Ground-state bootstrap of a Kerr oscillator with one- and four-photon driving

A bosonic mode a has, with no cut-off on the number of quanta,
  H = 0.25a†³a³ − a†²a² − 3a†a + 3(a† + a) − 0.25(a†⁴ + a⁴).
Bound its lowest eigenvalue E₀ on both sides.

Bounds, including derived ones, are rounded outwards (lower ones down, upper ones up). Widths and growth factors come from the printed numbers, and keep two significant digits.

Means are taken in a ground state, averaged over complex conjugation, so they are real. The equation of motion is
  [a, H] = 0.75a†²a³ − a†³ − 2a†a² − 3a + 3
For y(m, n) = ⟨a†ᵐaⁿ⟩, stationarity is the recursion
  0.75(m − n) y(m + 2, n + 2) + n y(m + 3, n − 1) + 0.25(m − n)(3m + 3n − 11) y(m + 1, n + 1) − m y(m − 1, n + 3) + 1.5n(n − 1) y(m + 2, n − 2) + 0.25(m − n)(m² + mn + n² − 7m − 7n − 6) y(m, n) − 1.5m(m − 1) y(m − 2, n + 2) − 3n y(m, n − 1) + 3m y(m − 1, n) + n(n − 2)(n − 1) y(m + 1, n − 3) − m(m − 2)(m − 1) y(m − 3, n + 1) + 0.25n(n − 3)(n − 2)(n − 1) y(m, n − 4) − 0.25m(m − 3)(m − 2)(m − 1) y(m − 4, n) = 0
Some of its first cases, as ⟨[O, H]⟩ = 0, are
  O = a: 0.75⟨a†²a³⟩ − ⟨a³⟩ − 2⟨a†a²⟩ − 3⟨a⟩ + 3 = 0
  O = a²: 1.5⟨a†²a⁴⟩ − 4.5⟨a†a³⟩ − 11⟨a²⟩ + 6⟨a⟩ = 0
  O = a†a²: 0.75⟨a†³a⁴⟩ + ⟨a⁵⟩ − 2⟨a†a⁴⟩ − 0.5⟨a†²a³⟩ − 3⟨a³⟩ − 5⟨a†a²⟩ − 3⟨a²⟩ + 6⟨a†a⟩ = 0
  O = a³: 2.25⟨a†²a⁵⟩ − 1.5⟨a†a⁴⟩ − 3⟨a†²a³⟩ − 13.5⟨a³⟩ − 9⟨a†a²⟩ + 9⟨a²⟩ − 6⟨a⟩ = 0
No operator lowers the ground energy, so ⟨O†[H, O]⟩ ≥ 0:
  O = a: −0.75⟨a†³a³⟩ + ⟨a⁴⟩ + 2⟨a†²a²⟩ + 3⟨a†a⟩ − 3⟨a⟩ ≥ 0
  O = a†: 0.75⟨a†³a³⟩ − ⟨a⁴⟩ + 0.25⟨a†²a²⟩ − 7⟨a†a⟩ + 3⟨a⟩ − 3 ≥ 0
  O = a†a: 4⟨a⁴⟩ − 3⟨a⟩ ≥ 0
  O = a²: −1.5⟨a†⁴a⁴⟩ + 2⟨a†a⁵⟩ + 2.5⟨a†³a³⟩ + 3⟨a⁴⟩ + 8⟨a†²a²⟩ − 6⟨a†a²⟩ ≥ 0
  O = a†²: 1.5⟨a†⁴a⁴⟩ − 2⟨a†a⁵⟩ + 9.5⟨a†³a³⟩ − 7⟨a⁴⟩ − 5⟨a†²a²⟩ + 6⟨a†a²⟩ − 47⟨a†a⟩ + 12⟨a⟩ − 16 ≥ 0

By themselves, squares O†O with O above degree 3 add nothing, since their leading terms can't cancel. They count in the rows that impose both ⟨O†O⟩ ≥ 0 and ⟨O†[H, O]⟩ ≥ 0. The table has the least and greatest ⟨H⟩ that the constraints allow, for all O up to a degree, from exactly checked semidefinite duals. The width between them is relative to 2.18, the best upper bound's gain over the best coherent state, whose energy is about −34.704.

constraints | free moments | lower | upper | width | seconds
squares only | 15 | −37.26 | none | — | 0.02
both, degree 3 | 19 | −37.19 | −1.93 | 16 | 0.07
both, degree 4 | 24 | −36.910 | −5.01 | 15 | 0.1
both, degree 5 | 29 | −36.884617 | −15.90 | 9.6 | 0.3
both, degree 6 | 34 | −36.8845348 | −35.41 | 0.68 | 0.6
both, degree 7 | 39 | −36.88453280 | −36.8829 | 7.5×10⁻⁴ | 1
both, degree 8 | 44 | −36.88453280 | −36.88453279 | 4.6×10⁻⁹ | 3

A trial state with 70 oscillator states gives E₀ ≤ −36.88453279. With constraints left out at degree 7, and a looser tolerance that alone can cost up to 3×10⁻⁸, each bound's distance from the opposite end of the best interval, [−36.88453280, −36.88453279], grows by the factor in brackets:

restriction | lower | upper
O above degree 3 only annihilates | −36.913 (×2.8×10⁶) | −4.89 (×20000)
O above degree 3 has at most one creation operator | −36.8935 (×9.0×10⁵) | −12.28 (×15000)
⟨O†[H, O]⟩ ≥ 0 only to degree 6, stationarity kept | −36.88453281 (×2.0) | −36.63 (×160)
⟨O†O⟩ only to degree 6 | −36.88453281 (×2.0) | −36.860 (×15)

With ⟨H⟩ at most the trial state's energy, the constraints bound other means, beside uncertified values.

mean of | certified at degree 7 | an optimum with squares only
a†a | [5.57238, 5.57239] | 5.65
a†²a² | [28.19787, 28.19788] | 28.74
a† + a | [−4.62598, −4.62596] | −4.39
a†² + a² | [9.96655, 9.96657] | 9.21

The best coherent state, rounded to a = −2.3, gives E₀ ≤ −34.637. The ratio ⟨a†²a²⟩/⟨a†a⟩² is in [0.9080, 0.9082], so the number distribution is narrower than Poisson's. The variance of a + a† is in [0.7116, 0.7119], below the vacuum's 1.